Dicke model of 50 + 20 qubits

Qubits with Pauli matrices X, Y, Z form groups of N = 50 and 20, and Σₛ sums over group s. They couple to an untruncated mode through q = a + a† and yₛ = ΣₛXᵢ/√Nₛ. In units of a's quantum,
H = a†a + 0.5Σ₁Zᵢ + Σ₂Zᵢ + 0.4qy₁ + 0.5qy₂.
Enclose the ground energy E over all spin sectors, and ⟨q²⟩.

Bounds are rounded outwards (lower ones down, upper ones up), and product states' energies are rounded up. Gaps come from the printed numbers.

With |A|² = A†A, a†a = |a − a†|²/4 + q²/4 − 1/2, so the commuting coordinates x = (q, y₁, y₂) have the potential xᵀKx/4, with K = [1, 0.8, 1; 0.8, 0, 0; 1, 0, 0]. The qubits' splittings are Δ = 1, 2. If each group were an oscillator (Holstein–Primakoff), the squared frequencies would be the eigenvalues of diag(1, 1, 2)(K + diag(0, 1, 2)), so z³ − 6z² + 6.36z + 0.56 = 0 and z ≈ −0.0817, 1.49, 4.59. A negative root means that ⟨X⟩ = 0 is unstable at large N, so there is no estimate. A product state with ⟨X⟩ = 0.482, 0.478, and each mode in its best Gaussian state, gives E ≤ −45.386. Ritz's method on 7936 permutation-symmetric states about ⟨X⟩ = 0 gives E ≤ −45.567, a gain of C ≈ 0.181.

From below, subtract |A|²/4 for one operator A on each mode and each qubit, as if the ground state were a Gaussian in x.
For a: A = (a − a†) + 0.666q + 0.638y₁ + 0.447y₂. Its commutator leaves (0.666 − 1)/2 = −0.167.
For a qubit of group 1: A = −icY + 1.069(X − y₁/√50) + (0.529q + 0.845y₁ − 0.099y₂)/√50. Its own X has the weight 1.069 + (0.845 − 1.069)/50 = 1.06452, so c = 1/1.06452 ≈ 0.93939 makes the commutator supply 0.5Z. In the sum over the group, Σ(X − y/√N)² = N − y² and its cross terms cancel, so the group costs 50(c² + 1.069²)/4 ≤ 25.316.
For a qubit of group 2: A = −icY + 1.51(X − y₂/√20) + (0.524q − 0.14y₁ + 1.438y₂)/√20. Its own X has the weight 1.51 + (1.438 − 1.51)/20 = 1.5064, so c = 2/1.5064 ≈ 1.3277, and the cost is 20(c² + 1.51²)/4 ≤ 20.215.
Let W's rows be the linear forms in x that end each A. What is left of K is
K + diag(0, 1.069², 1.51²) − WᵀW = [0.002027, 0.001447, 0.001157; 0.001447, 0.002092, −0.000211; 0.001157, −0.000211, 0.002646].
That is positive semidefinite, with the nonzero pivots 0.0020, 0.0011, 9.7e-4, so E ≥ −0.167 − 25.316 − 20.215 = −45.698.

With more digits, and with parts of W left out:
restriction | lower bound | gap/C | time
no x in the mode's A (adiabatic) | −45.887 | 1.8 | 20 ms
W diagonal | −47.148 | 8.7 | 20 ms
no q in the qubits' A | −45.983 | 2.3 | 20 ms
no y in the mode's A | −45.877 | 1.7 | 20 ms
no restriction | −45.693 | 0.70 | 10 ms

Re-optimized squares give H + 0.01q² ≥ −45.492 and H − 0.01q² ≥ −45.975. Subtracting E ≤ −45.567 and dividing shows 7.5 ≤ ⟨q²⟩ ≤ 40.8 in the ground state, where a's vacuum has 1.

With one thing changed, and C taken afresh in each row:
change | product state's ⟨X⟩ | its energy | oscillator estimate | E | gap/C
mode–qubit couplings × 0.25 | 0, 0 | −45.0000000 | −45.0104392 | [−45.0104386, −45.0104363] | 2.2e-4
× 0.5 | 0, 0 | −45.000000 | −45.045036 | [−45.044997, −45.044972] | 5.6e-4
× 0.75 | 0, 0 | −45.00000 | −45.12056 | [−45.12013, −45.11980] | 0.0028
× 1.5 | 0.922, 0.92 | −66.482 | unstable | [−66.679, −66.514] | 5.2
× 2 | 0.976, 0.975 | −107.530 | unstable | [−107.658, −107.541] | 11
each N × 4 | 0.482, 0.478 | −181.547 | unstable | [−181.857, −181.716] | 0.83
each N × 20 | 0.482, 0.478 | −907.735 | unstable | [−908.047, −907.903] | 0.86